A ladder of bounds on the lowest ¹Σ⁺, ³Σ⁺ and ³Π levels of two electrons on charges 3/2 and 1/2 at R = 1 bohr

Two electrons move in the continuum around fixed point charges: X(1) and X(2) are a distance R apart, where R = 1. In atomic units Ĥ = h₁ + h₂ + 1/r₁₂, with h = −∇²/2 − (3/2)/r_X(1) − (1/2)/r_X(2). Energies omit the Coulomb energy among the centres, (3/4)/1 = 0.75. The point group is C∞v, of whose rotations about the z axis only multiples of 45° are used to sort the states. In each of the sectors ¹Σ⁺ (totally symmetric), ³Σ⁺ and ³Π (transforming like x), the levels are E₀ ≤ E₁ ≤ …, with each multiplet counted once. Enclose E₀.

Bounds are rounded outwards (lower ones and ρ down, upper ones up). Percentage gaps come from the printed numbers.

The simplest bound unites the centres. With the hydrogen-like g_A = −∇²/2 − 2/r_A, h = (3/4)g_X(1) + (1/4)g_X(2), so dropping the repulsion and filling each g's shells gives at least −4 for singlets (1s²) and −2.5 for triplets (1s 2s). The states of h below −0.105 are counted by the eigenvalues above 1 of its Birman–Schwinger kernel. Expanding that in 1300 Sturmians, with a bound on the rest, shows that eigenvalue number 31 is at most 0.889, so there are only 30: 10×σ + 6×π + 3×δ + φ. Gaussian orbitals |i⟩ approximate those, and 5×σ + 3×π + δ more allow for correlation. Bounds on their residuals prove h ≥ Σ eᵢ|i⟩⟨i| − 0.105(1 − P), where P projects on all 43. These are the main ones used below, with their radius about the centre of charge, their mean inverse distance from each kind of centre (which shows where they sit) and their e:

orbital | √⟨r²⟩ | ⟨1/r_X(1)⟩ | ⟨1/r_X(2)⟩ | e
1σ | 1.06 | 1.57 | 1.01 | −1.5947
2σ | 2.55 | 0.56 | 0.63 | −0.5424
1π | 2.86 | 0.47 | 0.45 | −0.4806
3σ | 3.62 | 0.44 | 0.36 | −0.4438
4σ | 6.4 | 0.24 | 0.26 | −0.2337
5σ | 5.6 | 0.23 | 0.23 | −0.2246
2π | 5.6 | 0.22 | 0.23 | −0.2233
3π | 6.9 | 0.21 | 0.21 | −0.2165
4π | 11 | 0.13 | 0.13 | −0.1255

¹Σ⁺ has 15·16/2 (σ⊗σ) + 9·10/2 (π⊗π) + 4·5/2 (δ⊗δ) + 1·2/2 (φ⊗φ) = 176 configurations. ³Σ⁺ has 15·14/2 (σ⊗σ) + 9·8/2 (π⊗π) + 4·3/2 (δ⊗δ) = 147 configurations. ³Π has 15·9 (σ⊗π) + 9·4 (π⊗δ) + 4·1 (δ⊗φ) = 175 configurations. Without repulsion a configuration has its bare energy, the sum of its e. A state with an electron outside P is only known to lie above −1.5947 − 0.105 = −1.6997, a ceiling on every bound from these orbitals. Bazley's projection restores part of the repulsion: by Cauchy–Schwarz, 1/r₁₂ is at least the operator that is (Q r₁₂ Q)⁻¹ on a set Q of configurations and 0 elsewhere, so that replacement lowers every level.

Alone in Q, a configuration is lifted by 1/⟨r₁₂⟩, which is less than its true ⟨1/r₁₂⟩, while the others stay at their bare energies. The lowest few are:

sector | configuration | bare | ⟨r₁₂⟩ | bare + 1/⟨r₁₂⟩ | ⟨1/r₁₂⟩
¹Σ⁺ | (1σ)² | −1.5947 − 1.5947 = −3.1894 | 1.343 | −2.44 | 1.00
¹Σ⁺ | 1σ 2σ | −1.5947 − 0.5424 = −2.1371 | 2.397 | −1.72 | 0.576
¹Σ⁺ | 1σ 3σ | −1.5947 − 0.4438 = −2.0385 | 3.442 | −1.75 | 0.409
¹Σ⁺ | 1σ 4σ | −1.5947 − 0.2337 = −1.8284 | 6.046 | −1.66 | 0.238
³Σ⁺ | 1σ 2σ | −1.5947 − 0.5424 = −2.1371 | 2.676 | −1.76 | 0.448
³Σ⁺ | 1σ 3σ | −1.5947 − 0.4438 = −2.0385 | 3.506 | −1.75 | 0.335
³Σ⁺ | 1σ 4σ | −1.5947 − 0.2337 = −1.8284 | 6.084 | −1.66 | 0.210
³Σ⁺ | 1σ 5σ | −1.5947 − 0.2246 = −1.8193 | 5.284 | −1.63 | 0.224
³Π | 1σ 1π | −1.5947 − 0.4806 = −2.0753 | 2.894 | −1.73 | 0.415
³Π | 1σ 2π | −1.5947 − 0.2233 = −1.8180 | 5.319 | −1.63 | 0.222
³Π | 1σ 3π | −1.5947 − 0.2165 = −1.8112 | 6.512 | −1.66 | 0.199
³Π | 1σ 4π | −1.5947 − 0.1255 = −1.7202 | 10.52 | −1.63 | 0.125

With Q made of all configurations of the lowest orbitals (12 s in all), each sector's first two levels are bounded as follows:

orbitals | size of Q in ¹Σ⁺ | E₀ ≥ | E₁ ≥ | size of Q in ³Σ⁺ | E₀ ≥ | E₁ ≥ | size of Q in ³Π | E₀ ≥ | E₁ ≥
1 | 1 | −2.4450 | −2.1371 | 0 | −2.1371 | −2.0385 | 0 | −2.0753 | −1.8180
2 | 3 | −2.4407 | −2.0385 | 1 | −2.0385 | −1.8284 | 0 | −2.0753 | −1.8180
4 | 4 | −2.4379 | −2.0385 | 1 | −2.0385 | −1.8284 | 2 | −1.8180 | −1.8112
5 | 7 | −2.4260 | −1.8284 | 3 | −1.8284 | −1.8193 | 3 | −1.8180 | −1.8112
7 | 16 | −2.4247 | −1.7998 | 10 | −1.7998 | −1.7731 | 5 | −1.8180 | −1.8112
13 | 22 | −2.4236 | −1.7998 | 13 | −1.7998 | −1.7725 | 18 | −1.7370 | −1.7202
17 | 52 | −2.4202 | −1.7443 | 39 | −1.7726 | −1.7485 | 30 | −1.7369 | −1.7202
30 | 83 | −2.4186 | −1.7442 | 63 | −1.7723 | −1.7483 | 81 | −1.7365 | ceiling
36 | 117 | −2.4020 | −1.7419 | 93 | −1.7692 | −1.7459 | 116 | −1.7342 | ceiling
43 | 176 | −2.3448 | −1.7336 | 147 | −1.7640 | −1.7415 | 175 | −1.7304 | ceiling

For a normalized ψ of K symmetrized correlated Gaussians, λ = ⟨Ĥ⟩ is an upper bound and r = (Ĥ − λ)ψ is the residual. If λ < ρ ≤ E₁, then (Ĥ − E₀)(Ĥ − ρ) ≥ 0, which gives Temple's E₀ ≥ λ − ‖r‖²/(ρ − λ). Even with half its kinetic energy, h is certified to stay above −2.8. So with T the electrons' kinetic energy and any s > 0, Ĥ + c ≥ (T + s)/2 for c = 5.6 + s/2. Dividing the product by Ĥ + c discounts the residual's short wavelengths, and gives the weighted bound E₀ ≥ λ − μ(ρ + c)/(ρ − λ) for a certified μ ≥ 2⟨r|(T + s)⁻¹|r⟩. Both norms are rounded up far enough to cover the rounding of λ.

¹Σ⁺ has ρ = −1.734, s = 2 and c = 6.6:

K | λ | ‖r‖² | μ | Temple's bound | weighted bound | seconds
4 | −2.293 | 1.56 | 0.0496 | −5.09 | −2.725 | 0.1
8 | −2.3105 | 0.929 | 0.0114 | −3.93 | −2.4068 | 0.2
16 | −2.3149 | 0.441 | 0.00221 | −3.075 | −2.3335 | 0.5
32 | −2.31580 | 0.224 | 0.000273 | −2.701 | −2.31809 | 1
64 | −2.315901 | 0.0790 | 2.04×10⁻⁵ | −2.452 | −2.316072 | 2.2
128 | −2.3159089 | 0.0281 | 1.39×10⁻⁶ | −2.3642 | −2.3159206 | 5.6
256 | −2.31590932 | 0.0196 | 2.06×10⁻⁷ | −2.3496 | −2.31591105 | 22

In the last row ρ − λ = 0.58190932, so the weighted bound subtracts 2.06×10⁻⁷·4.866/0.58190932 ≤ 0.00000173.

³Σ⁺ has ρ = −1.742, s = 2 and c = 6.6:

K | λ | ‖r‖² | μ | Temple's bound | weighted bound | seconds
4 | −1.745 | 1.13 | 0.0194 | −378.5 | −33.161 | 0.1
8 | −1.7545 | 0.758 | 0.00944 | −62.4 | −5.4233 | 0.2
16 | −1.7604 | 0.343 | 0.00335 | −20.5 | −2.6449 | 0.4
32 | −1.7623 | 0.262 | 0.000698 | −14.7 | −1.9294 | 1
64 | −1.7626 | 0.115 | 8.63×10⁻⁵ | −7.35 | −1.7830 | 2.5
128 | −1.76266 | 0.0437 | 9.52×10⁻⁶ | −3.88 | −1.76490 | 5.9
256 | −1.762668 | 0.0291 | 1.66×10⁻⁶ | −3.18 | −1.763059 | 20

In the last row ρ − λ = 0.020668, so the weighted bound subtracts 1.66×10⁻⁶·4.858/0.020668 ≤ 0.000391.

³Π has ρ = −1.7, s = 2 and c = 6.6 (its Gaussians also reach ³Φ, which Bazley's bound puts above −1.6997):

K | λ | ‖r‖² | μ | Temple's bound | weighted bound | seconds
4 | −1.709 | 1.18 | 0.0333 | −132.9 | −19.839 | 0.1
8 | −1.7239 | 0.505 | 0.00791 | −22.9 | −3.3457 | 0.2
16 | −1.7282 | 0.439 | 0.00186 | −17.3 | −2.0514 | 0.4
32 | −1.7290 | 0.132 | 0.000176 | −6.29 | −1.7588 | 0.9
64 | −1.72907 | 0.0741 | 3.03×10⁻⁵ | −4.28 | −1.73418 | 3.1
128 | −1.72907 | 0.0529 | 1.59×10⁻⁵ | −3.55 | −1.73176 | 6.5
256 | −1.72908 | 0.0476 | 8.61×10⁻⁶ | −3.37 | −1.73054 | 16

In the last row ρ − λ = 0.02908, so the weighted bound subtracts 8.61×10⁻⁶·4.9/0.02908 ≤ 0.00146.

Here are the lower bounds together. In brackets is each one's gap to the best upper bound, relative to the ionization energy (the ion's ground energy, from a separate trial function, less this level's upper bound: −1.594 + 2.315 = 0.721 for ¹Σ⁺, −1.594 + 1.762 = 0.168 for ³Σ⁺, −1.594 + 1.729 = 0.135 for ³Π).

method | ¹Σ⁺ | ³Σ⁺ | ³Π
united centres | −4 (234%) | −2.5 (439%) | −2.5 (571%)
bare | −3.1894 (121%) | −2.1371 (223%) | −2.0753 (256%)
Bazley, one configuration | −2.4450 (18%) | −2.0385 (164%) | −1.8180 (66%)
Bazley, 43 orbitals | −2.3448 (4.0%) | −1.7640 (0.79%) | −1.7304 (0.98%)
Temple | −2.3496 (4.7%) | −3.18 (844%) | −3.37 (1215%)
weighted | −2.31591105 (0.00024%) | −1.763059 (0.23%) | −1.73054 (1.1%)
E₀ ∈ | [−2.31591105, −2.31590932] | [−1.763059, −1.762668] | [−1.7304, −1.72908]

³Σ⁺ − ¹Σ⁺ is in [0.55285032, 0.55324305], and the first row whose bound on ³Σ⁺ proves that order is "bare". ³Π − ¹Σ⁺ is in [0.58550932, 0.58683105], and the first row whose bound on ³Π proves that order is "bare". Adding 0.75 for the centres puts ³Σ⁺ above −1.014, at least 0.236 above separated centres with one 1s electron on a charge 3/2 and one 1s electron on a charge 1/2 (−9/8 − 1/8 = −1.25). The lowest triplet is ³Σ⁺, as the same methods give ³Π ≥ −1.7304 and at least −1.6997 in every other sector. The last trial functions have these means, which are not bounds (Σ runs over the electrons, and equivalent centres are averaged):

state | kinetic energy | r₁₂ | 1/r₁₂ | Σ1/r_X(1) | Σ1/r_X(2)
¹Σ⁺ | 1.816 | 1.76 | 0.749 | 2.633 | 1.863
³Σ⁺ | 1.461 | 4.44 | 0.274 | 1.888 | 1.331
³Π | 1.395 | 4.72 | 0.263 | 1.832 | 1.278